Weighted cluster bounds for the t–J–V model on the square bilayer at n = 1/3

Spin-½ electrons move on an infinite two-dimensional lattice with sites A and B in each cell, and the operators c are projected so that no site is doubly occupied. Each cell's bonds, with the far end's cell offset in brackets, are of two types:
  α: A–A(1,0), B–B(1,0), A–A(0,1), B–B(0,1)
  β (between the layers): A–B
Each site has five bonds.

  H = Σ_bonds [−t T_ij + V n_i n_j + J(S_i·S_j − (1/4) n_i n_j)],

with T_ij = Σ_σ (c†_iσ c_jσ + h.c.), n_i = n_i↑ + n_i↓ and S_i the spin at i. Here t = 1, V = 3 and J = 1. There are n = 1/3 electrons per site, or 2/3 per cell, and e is the ground-state energy per site. How well do clusters of 2 to 10 sites bound e from below?

Bounds are rounded outwards (lower ones down, upper ones up), and a tiny safety margin can shift even round values. Unless stated otherwise, gaps and percentages come from the printed numbers.

Single bonds. Sharing each site's terms equally among its bonds writes H − μ Σ n_i, with μ = −5, as a sum of two-site operators h.
  α, 4 per cell: h = −T_12 + S_1·S_2 + 2.75 n_1 n_2 + (n_1 + n_2). With N = 0 to 2 electrons the lowest levels are 0, 0 and 4.
  β, 1 per cell: the same h as α.
A cell has ⟨Σ n_i⟩ = 2/3, so e ≥ [4 × (0) + 0 − 5 × 2/3]/2 ≥ −1.6667.

Upper bounds come from trial states. Uncorrelated sites, filled at random, have energy 55/72. A Fermi sea with one fixed spin direction on each site in a tripled cell (a net spin of 0.17 per site, densities that differ by up to 0.76 on equivalent sites) gives e ≤ −0.3241. Separate strips holding 4/5 of the bonds, in matrix-product states of bond dimension 120, give e ≤ −0.3523. Large domains of trial states with densities 1/4 and 1/2 give e ≤ −0.3959. A gap is the distance from a lower bound to −0.3959, relative to the energy 55/72 + 0.3959 ≈ 1.1598 gained over the uncorrelated sites.

Anderson's clusters. Averaging a ground state over the lattice's symmetries keeps its energy and gives equivalent terms equal means. All sites are equivalent. So if a cluster operator h has the same total coefficient, for each type of term, as one cell of H − μ Σ n_i, then 2e − (2/3)μ = ⟨h⟩, which is at least the lowest level λ of h over all sectors of particle number and Sᶻ. Each bound has its own best μ, and a cluster's means refer to a mixture of the lowest states of h with the right density. The table gives the lower bound on e when each total is shared equally, and when the shares are optimized. Sites are named by position, so B10 is site B of cell (1,0).
row | sites | shape | bonds | largest sector | equal weights | optimized | gap | seconds
(a) | A00 B00 A01 | path | 1α 1β | 6 | −2.0616 | −1.6667 | 110% | <0.1
(b) | A00 B00 A01 B01 | 4-ring | 2α 2β | 12 | −1.4343 | −1.4343 | 90% | <0.1
(c) | A00 B00 A01 A10 | star | 2α 1β | 12 | −1.3754 | −1.3353 | 81% | <0.1
(d) | A00 B00 A01 B01 A10 | 4-ring, one dangling site | 3α 2β | 30 | −1.3626 | −1.3112 | 79% | <0.1
(e) | A00 A01 B01 A02 A11 | star | 3α 1β | 30 | −1.1105 | −1.1043 | 61% | <0.1
(f) | A00 B00 A01 B01 A10 B10 | two 4-rings | 4α 3β | 90 | −1.3654 | −1.2974 | 78% | <0.1
(g) | A01 A10 A11 B11 A12 A21 | star | 4α 1β | 90 | −1.0001 | −1.0001 | 52% | <0.1
(h) | A00 B00 A01 B01 A10 B10 A11 | three 4-rings | 6α 3β | 210 | −1.1045 | −1.0579 | 57% | 0.3
(i) | A01 B01 A10 A11 B11 A12 A21 | 4-ring, three dangling sites | 5α 2β | 210 | −1.1136 | −0.9544 | 48% | 0.4
(j) | A00 B00 A01 B01 A10 B10 A11 B11 | six 4-rings | 8α 4β | 560 | −0.9725 | −0.9725 | 50% | 0.2
(k) | A01 B01 A10 A11 B11 A12 A21 B21 | two 4-rings, two dangling sites | 6α 3β | 560 | −1.0356 | −0.9079 | 44% | 0.6
(l) | A00 B00 A01 B01 A02 A10 B10 A11 B11 | six 4-rings, one dangling site | 9α 4β | 1680 | −0.9849 | −0.9176 | 45% | 2
(m) | A01 B01 A10 B10 A11 B11 A12 B12 A21 | three 4-rings, one dangling site | 7α 4β | 1680 | −0.9481 | −0.8650 | 40% | 1
(n) | A00 B00 A01 B01 A02 B02 A10 B10 A11 B11 | seven 4-rings | 10α 5β | 4200 | −0.9227 | −0.8773 | 42% | 3
(o) | A01 B01 A10 B10 A11 B11 A12 B12 A21 B21 | four 4-rings | 8α 5β | 4200 | −0.8581 | −0.8250 | 37% | 2
With equal weights (f), (h), (i), (k) and (l) each lose to some smaller cluster. At equal size, optimized (c) beats (b), (e) beats (d), (g) beats (f), (i) beats (h), (k) beats (j), (m) beats (l) and (o) beats (n) despite having fewer bonds.

Number the sites as listed, from 1. Row (c) has bonds α 13 14, β 12. Its optimized weights, at μ = 0.1, round to
  h = −4(T_13 + T_14)/2 − T_12 + 4(S_1·S_3 + S_1·S_4)/2 + S_1·S_2 + 11(n_1 n_3 + n_1 n_4)/2 + 2.75 n_1 n_2 + 1.1 n_1 − 0.57 n_2 − 0.73(n_3 + n_4)/2.
With 0, 1, 2, … electrons the lowest levels are about 0.00, −2.736, −2.739, −2.25, 11.39. The proved minimum gives e ≥ [−2.7395 + 0.1 × 2/3]/2 ≥ −1.3365. A separate certificate, not shown, has less rounded coefficients, and its own minimum over all particle numbers gives −1.3353.

Row (d) has bonds α 13 15 24, β 12 34. Its optimized weights, at μ = −1.38, round to
  h = −2.04 T_13 − 1.33 T_15 − 0.63 T_24 − 0.79 T_12 − 0.21 T_34 + 1.32 S_1·S_3 + 0.9 S_1·S_5 + 1.78 S_2·S_4 + 0.4 S_1·S_2 + 0.6 S_3·S_4 + 3.68 n_1 n_3 + 4.25 n_1 n_5 + 3.07 n_2 n_4 + 1.51 n_1 n_2 + 1.24 n_3 n_4 + 1.65 n_1 + 0.27 n_2 + 0.49 n_3 + 0.34 n_4 + 0.01 n_5.
The levels are about 0.00, −1.704, −1.701, −0.51, 3.03, 13.97. The proved minimum gives e ≥ [−1.7043 − 1.38 × 2/3]/2 ≥ −1.3122. A separate certificate with less rounded coefficients gives −1.3112.

Row (e) has bonds α 12 24 25, β 23. Its optimized weights, at μ = 0.57, round to
  h = −4(T_12 + T_24 + T_25)/3 − T_23 + 4(S_1·S_2 + S_2·S_4 + S_2·S_5)/3 + S_2·S_3 + 11(n_1 n_2 + n_2 n_4 + n_2 n_5)/3 + 2.75 n_2 n_3 − 1.03(n_1 + n_4 + n_5)/3 + 0.23 n_2 − 0.34 n_3.
The levels are about 0.00, −2.589, −2.588, −2.14, −1.98, 10.72. The proved minimum gives e ≥ [−2.5893 + 0.57 × 2/3]/2 ≥ −1.1047. A separate certificate with less rounded coefficients gives −1.1043.

Row (m) has bonds α 15 26 35 46 57 59 68, β 12 34 56 78. In its certificate, at μ = 1.31, h is the sum over rows of the coefficient times the average of the operators.
operators | equal share | mean at equal shares (uncertified) | optimized coefficient, rounded
T_ij on α bonds, total −4:
  T_15, T_35, T_57 | 3/7 | 0.46 | −2.57
  T_26, T_46, T_68 | 3/7 | 0.56 | −0.59
  T_59 | 1/7 | 0.62 | −0.84
T_ij on β bonds, total −1:
  T_12, T_34, T_78 | 3/4 | 0.30 | −0.37
  T_56 | 1/4 | 0.11 | −0.63
S_i·S_j on α bonds, total 4:
  S_1·S_5, S_3·S_5, S_5·S_7 | 3/7 | −0.02 | 0.73
  S_2·S_6, S_4·S_6, S_6·S_8 | 3/7 | −0.03 | 2.35
  S_5·S_9 | 1/7 | −0.03 | 0.92
n_i n_j on α bonds, total 11:
  n_1 n_5, n_3 n_5, n_5 n_7 | 3/7 | 0.04 | 6.12
  n_2 n_6, n_4 n_6, n_6 n_8 | 3/7 | 0.04 | 2.55
  n_5 n_9 | 1/7 | 0.05 | 2.33
S_i·S_j on β bonds, total 1:
  S_1·S_2, S_3·S_4, S_7·S_8 | 3/4 | −0.002 | 0.89
  S_5·S_6 | 1/4 | −0.002 | 0.11
n_i n_j on β bonds, total 2.75:
  n_1 n_2, n_3 n_4, n_7 n_8 | 3/4 | 0.03 | 0.93
  n_5 n_6 | 1/4 | 0.10 | 1.82
n_i, total −2.62:
  n_1, n_3, n_7 | 1/3 | 0.26 | −1.2
  n_2, n_4, n_8 | 1/3 | 0.35 | −0.41
  n_5 | 1/9 | 0.35 | −0.3
  n_6 | 1/9 | 0.36 | −0.4
  n_9 | 1/9 | 0.44 | −0.31
The levels are about 0.00, −2.17, −2.604, −2.603, −2.608, −2.595, −2.33, −2.19, −0.63, 9.00. The proved minimum gives e ≥ [−2.6077 + 1.31 × 2/3]/2 ≥ −0.8672. A separate certificate with less rounded coefficients gives −0.8650. Equal weights let ⟨T_12⟩ exceed ⟨T_56⟩ by 0.19, and the optimum brings both to about 0.28.

Reweighting (m) gains 0.0831, or 15% of its gap at equal weights. By the unrounded bounds of separate runs, reweighting only T_ij gives 39% of that gain, only n_i n_j gives 26%, only n_i gives 14% and only S_i·S_j gives under 1%. Reweighting all but T_ij gives 49%, all but n_i n_j gives 85%, all but n_i gives 65% and all but S_i·S_j gives 99%.

The gap 0.4691 of (m) splits among the terms of H by the difference of their uncertified means:
term | coefficient per site | mean in the bound | in the best trial state | part of the gap
T_ij on α bonds | −2 | 0.4639 | 0.2099 | 0.508
T_ij on β bonds | −0.5 | 0.2796 | 0.3253 | −0.023
S_i·S_j on α bonds | 2 | −0.0193 | −0.0019 | 0.035
n_i n_j on α bonds | 5.5 | 0.0313 | 0.0302 | −0.006
S_i·S_j on β bonds | 0.5 | −0.0177 | −0.0067 | 0.006
n_i n_j on β bonds | 1.375 | 0.0567 | 0.0198 | −0.051

Result: −0.8250 ≤ e ≤ −0.3959, a gap of 37%. The lower bound comes from row (o), by a separate certificate that is not shown. The best single-domain mean-field energy found, −0.3241, is too high by 0.0718 to 0.5009.